3-state Potts model on the A15 lattice, with J₁, J₂, J₃, J₄ and J₅

The infinite A15 lattice has sites (0,0,0), (2,2,2) of type A and (0,2,−1), (2,−1,0), (2,1,0), (0,2,1), (−1,0,2), (1,0,2) of type B, repeated with periods (4,0,0), (0,4,0) and (0,0,4), with metric R² = x² + y² + z². Each site has one of 3 colours s, and H = Σ J δ(sᵢ, sⱼ), counting each pair once, with couplings labelled by symmetry class.

class | R² | example | pairs per site
1 | 4 | (2,−1,0) to (2,1,0), B–B | 3/4
2 | 5 | (0,0,0) to (2,1,0), A–B | 3
3 | 6 | (2,1,0) to (0,2,1), B–B | 3
4 | 12 | (0,0,0) to (2,2,2), A–A | 1
5 | 13 | (0,0,0) to (2,3,0), A–B | 3

Bound the ground-state energy per site, E₀, for (J₁, J₂, J₃, J₄, J₅) = (20, 7, −5, 12, 3), (12, 8, 8, 3, 2) and (12, 11, 9, 3, 1).

With spatial averages P = ⟨δ(sᵢ, sⱼ)⟩, the energy per site is E = (3/4)J₁P₁ + 3J₂P₂ + 3J₃P₃ + J₄P₄ + 3J₅P₅. An inequality that holds in every state of a small cluster can be averaged over all the cluster's symmetry images. That makes it a linear constraint on these moments in any configuration, periodic or not. Below, a, b, c, … are the values on a cluster's sites, in order, and brackets give the classes of their pairs. Each step adds a constraint that the last optimum violates, and minimizes E again. The steps were picked from a wider search, with the final certificate known.

For (20, 7, −5, 12, 3), E = 15P₁ + 21P₂ − 15P₃ + 12P₄ + 9P₅. Term by term, E ≥ −15 at the moments (P₁, P₂, P₃, P₄, P₅) = (0, 0, 1, 0, 0).
On the triangle a (2,−1,0), b (2,1,0), c (1,0,2) [ab in class 1; ac, bc in 3], weights 1, 1, −1 give ⟨Σ N²⟩ = 3 + 2P₁ − 4P₃ ≥ 1, or L₁ = 1 + P₁ − 2P₃ ≥ 0. Here N is the total weight of the sites of one colour, and 3 integers with a given sum have the least Σ N² when as equal as possible. It was −1 at the last optimum; now linear programming gives E ≥ −15/2 at (0, 0, 1/2, 0, 0).
On the tetrahedron a (2,−1,0), b (0,0,0), c (2,1,0), d (2,2,2) [ac in 1; ab, bc, cd in 2; bd in 4; ad in 5], unit weights give ⟨Σ N²⟩ = 4 + 2P₁ + 6P₂ + 2P₄ + 2P₅ ≥ 4+1+1, or L₂ = −1 + P₁ + 3P₂ + P₄ + P₅ ≥ 0. It was −1; now E ≥ −1/2 at (0, 1/3, 1/2, 0, 0).
On a (2,−1,0), b (0,0,0), c (2,1,0), d (1,0,2), e (3,0,2) [ac, de in 1; ab, bc, bd in 2; ad, ae, cd, ce in 3; be in 5], weights −1, 1, −1, 1, 1 give ⟨Σ N²⟩ = 5 + 4P₁ − 2P₂ − 8P₃ + 2P₅ ≥ 1, or L₃ = 2 + 2P₁ − P₂ − 4P₃ + P₅ ≥ 0. It was −1/3; now E ≥ 0 at (0, 1/4, 1/2, 0, 1/4).
The certificate is E = (9/2)L₁ + (15/2)L₂ + (3/2)L₃ + (9/2)P₄, in which no term is negative. From above, a search of periodic cells suggests colour 1 where x + y + z ≡ 2 mod 4; colour 2 for 0; otherwise colour 3 (8-site cell). Per cell 6 of 6, 0 of 24, 24 of 24, 0 of 8 and 0 of 24 pairs are alike, and the moments are (1, 0, 1, 0, 0), so E₀ = 0.
Relative to the ordering energy (a uniformly random configuration’s energy minus this one’s), 14, the gap went 107%, 54%, 3.6%, 0, and dropping one constraint reopens it to 16% (L₁), 54% (L₂) or 3.6% (L₃).

For (12, 8, 8, 3, 2), E = 9P₁ + 24P₂ + 24P₃ + 3P₄ + 6P₅. With L₁ to L₃, E ≥ 3 at (0, 0, 0, 1, 0).
On the tetrahedron a (0,0,0), b (2,1,0), c (0,2,1), d (1,0,2) [ab, ac, ad in 2; bc, bd, cd in 3], unit weights give ⟨Σ N²⟩ = 4 + 6P₂ + 6P₃ ≥ 4+1+1, or L₄ = −1 + 3P₂ + 3P₃ ≥ 0. It was −1; now E ≥ 8 at (0, 1/3, 0, 0, 0).
On the tetrahedron a (0,0,0), b (2,1,0), c (2,3,0), d (0,2,1) [bc in 1; ab, ad in 2; bd, cd in 3; ac in 5], unit weights give ⟨Σ N²⟩ = 4 + 2P₁ + 4P₂ + 4P₃ + 2P₅ ≥ 4+1+1, or L₅ = −1 + P₁ + 2P₂ + 2P₃ + P₅ ≥ 0. It was −1/3; now E ≥ 10 at (0, 2/9, 1/9, 0, 1/3).
On the tetrahedron a (2,−1,0), b (2,1,0), c (1,0,2), d (3,0,2) [ab, cd in 1; ac, ad, bc, bd in 3], unit weights give ⟨Σ N²⟩ = 4 + 4P₁ + 8P₃ ≥ 4+1+1, or L₆ = −1 + 2P₁ + 4P₃ ≥ 0. It was −5/9; now E ≥ 65/6 at (5/18, 2/9, 1/9, 0, 1/18).
On the tetrahedron a (0,0,0), b (2,1,0), c (2,−2,2), d (3,0,2) [ab, cd in 2; bd in 3; ac in 4; ad, bc in 5], unit weights give ⟨Σ N²⟩ = 4 + 4P₂ + 2P₃ + 2P₄ + 4P₅ ≥ 4+1+1, or L₇ = −1 + 2P₂ + P₃ + P₄ + 2P₅ ≥ 0. It was −1/3; now E ≥ 11 at (1/6, 1/6, 1/6, 1/6, 1/6).
On the sites of L₃, unit weights give ⟨Σ N²⟩ = 5 + 4P₁ + 6P₂ + 8P₃ + 2P₅ ≥ 4+4+1, or L₈ = −2 + 2P₁ + 3P₂ + 4P₃ + P₅ ≥ 0. It was −1/3; now E ≥ 157/13 at (11/39, 2/13, 7/39, 0, 10/39).
On a (2,−1,0), b (0,0,0), c (2,1,0), d (1,0,2), e (2,2,2) [ac in 1; ab, bc, bd, ce, de in 2; ad, cd in 3; be in 4; ae in 5], unit weights give ⟨Σ N²⟩ = 5 + 2P₁ + 10P₂ + 4P₃ + 2P₄ + 2P₅ ≥ 4+4+1, or L₉ = −2 + P₁ + 5P₂ + 2P₃ + P₄ + P₅ ≥ 0. It was −1/3; now E ≥ 162/13 at (14/39, 10/39, 1/13, 0, 8/39).
On (2,1,0), (0,−2,1), (3,0,2) [ac in 3; ab, bc in a further class 6, with R² = 14], weights 1, −1, 1 give ⟨Σ N²⟩ = 3 + 2P₃ − 4P₆ ≥ 1, or 1 + P₃ − 2P₆ ≥ 0. On a (2,−1,0), b (0,0,0), c (2,1,0), d (0,2,1), e (1,0,2), f (3,0,2), g (2,2,2) [ac, ef in 1; ab, bc, bd, be, cg, dg, eg, fg in 2; ae, af, cd, ce, cf, de in 3; bg in 4; ag, bf in 5; ad, df in 6], unit weights give ⟨Σ N²⟩ = 7 + 4P₁ + 16P₂ + 12P₃ + 2P₄ + 4P₅ + 4P₆ ≥ 9+4+4, or −5 + 2P₁ + 8P₂ + 6P₃ + P₄ + 2P₅ + 2P₆ ≥ 0. Adding these two cancels P₆ and leaves L₁₀ = −4 + 2P₁ + 8P₂ + 7P₃ + P₄ + 2P₅ ≥ 0. It was −11/39; now E ≥ 13 at (1/6, 1/6, 1/6, 1/6, 1/2).
The certificate is E − 13 = L₆ + L₈ + L₉ + 2L₁₀. Take colour 1 at (1,0,−2), (−2,−1,0), (0,0,0), (4,0,0), (0,4,0), (2,5,0), (0,2,1), (3,0,2), (0,−2,3), (0,0,4); colour 2 at (2,2,−2), (0,2,−1), (2,−1,0), (4,2,1), (2,−2,2), (−1,0,2), (−2,2,2), (2,2,2), (1,4,2), (2,1,4); otherwise colour 3, with periods (4,4,4), (4,−4,4), (−4,4,4) (32-site cell). Per cell 4 of 24, 24 of 96, 16 of 96, 0 of 32 and 24 of 96 pairs are alike, and the moments are (1/6, 1/4, 1/6, 0, 1/4), so E₀ = 13.
Relative to the ordering energy, 22 − 13 = 9, the gap went 111%, 56%, 33%, 24%, 22%, 10%, 6.0%, 0, and dropping one constraint reopens it to 2.2% (L₆), 2.8% (L₈), 2.8% (L₉) or 6.0% (L₁₀). The simpler choice of colour 1 at (0,0,0), (2,−2,2), (2,2,2), (0,0,4); colour 2 at (3,0,−2), (0,2,−1), (2,−1,0), (0,2,1), (1,0,2), (2,1,4); otherwise colour 3, with periods (4,0,0), (0,4,4), (0,4,−4) (16-site cell) has moments (1/3, 0, 1/3, 1, 0), so the certificate's nonzero term is L₆ = 1, and it lies 1 above the lower bound.

For (12, 11, 9, 3, 1), E = 9P₁ + 33P₂ + 27P₃ + 3P₄ + 3P₅. With L₁ to L₁₀, E ≥ 51/4 at (0, 1/12, 1/4, 1/12, 1).
On the tetrahedron a (2,−1,0), b (0,0,0), c (2,1,0), d (1,0,2) [ac in 1; ab, bc, bd in 2; ad, cd in 3], unit weights give ⟨Σ N²⟩ = 4 + 2P₁ + 6P₂ + 4P₃ ≥ 4+1+1, or L₁₁ = −1 + P₁ + 3P₂ + 2P₃ ≥ 0. It was −1/4; now E ≥ 27/2 at (1/6, 1/6, 1/6, 0, 2/3).
On a (0,0,0), b (2,1,0), c (0,2,1), d (1,0,2), e (2,2,2) [ab, ac, ad, be, ce, de in 2; bc, bd, cd in 3; ae in 4], unit weights give ⟨Σ N²⟩ = 5 + 12P₂ + 6P₃ + 2P₄ ≥ 4+4+1, or L₁₂ = −2 + 6P₂ + 3P₃ + P₄ ≥ 0. It was −1/2; now E ≥ 29/2 at (0, 1/6, 1/4, 1/4, 1/2).
On a (2,−1,0), b (0,0,0), c (2,1,0), d (1,0,2), e (3,0,2), f (2,2,2), with [ab] for δ(a, b), add these lines, whose means follow the arrows:
  2([ac] + [de]) → 4P₁
  2([bc] + [bd] + [cf] + [df]) + [ab] + [ef] → 10P₂
  3[cd] + 2([ad] + [ce]) + [ae] → 8P₃
  [bf] → P₄
  [af] + [be] → 2P₅
Over 3⁶ states the least sum is 5, so L₁₃ = −5 + 4P₁ + 10P₂ + 8P₃ + P₄ + 2P₅ ≥ 0. It was −1/12, but (1/18, 1/6, 2/9, 1/3, 1/2) still reaches 29/2.
On a (0,2,−1), b (2,−1,0), c (0,0,0), d (2,1,0), e (2,3,0), f (0,2,1), g (−1,0,2), k (1,0,2), l (3,0,2), m (2,2,2), o (0,2,3), add:
  2([af] + [bd] + [de] + [fo] + [gk] + [kl]) → 12P₁
  3([cd] + [cf] + [ck] + [dm] + [fm] + [km]) + [ac] + [bc] + [cg] + [em] + [lm] + [mo] → 24P₂
  4([df] + [dk] + [fk]) + 2([ad] + [bk] + [dl] + [ef] + [fg] + [ko]) + [ae] + [bl] + [go] → 27P₃
Over 3¹¹ states the least sum is 11, so L₁₄ = −11 + 12P₁ + 24P₂ + 27P₃ ≥ 0. It was −1/3; now E ≥ 102/7 at (2/21, 1/7, 5/21, 3/7, 3/7).
The certificate is E − 102/7 = (18/7)L₈ + (3/7)L₁₁ + (39/14)L₁₂ + (3/14)L₁₃ + (3/14)L₁₄. Take colour 1 at (0,0,0), (2,−2,2), (2,2,2), (0,0,4); colour 2 at (3,0,−2), (0,2,−1), (2,−1,0), (0,2,1), (1,0,2), (2,1,4); otherwise colour 3, with periods (4,0,0), (0,4,4), (0,4,−4) (16-site cell). Per cell 4 of 12, 0 of 48, 16 of 48, 16 of 16 and 0 of 48 pairs are alike, and the moments are (1/3, 0, 1/3, 1, 0), so 102/7 ≤ E₀ ≤ 15. The gap, (3/14)·2 = 3/7, comes from L₁₄ = 2. The search did not close it.
Relative to the ordering energy, 25 − 15 = 10, the gap went 23%, 15%, 5.0%, 5.0%, 4.3%, and dropping one constraint widens it to 6.4% (L₈), 5.0% (L₁₁), 13% (L₁₂), 4.5% (L₁₃) or 5.0% (L₁₄). The simpler choice of colour 1 where x − y + z ≡ 0, 2 mod 4; colour 2 for 3; otherwise colour 3 (8-site cell) has moments (0, 0, 1/2, 1, 0), so the certificate's nonzero terms are L₁₂ = 1/2 and L₁₄ = 5/2, and it lies (39/14)·(1/2) + (3/14)·(5/2) = 27/14 above the lower bound.

The searches whose results were kept took 1 s.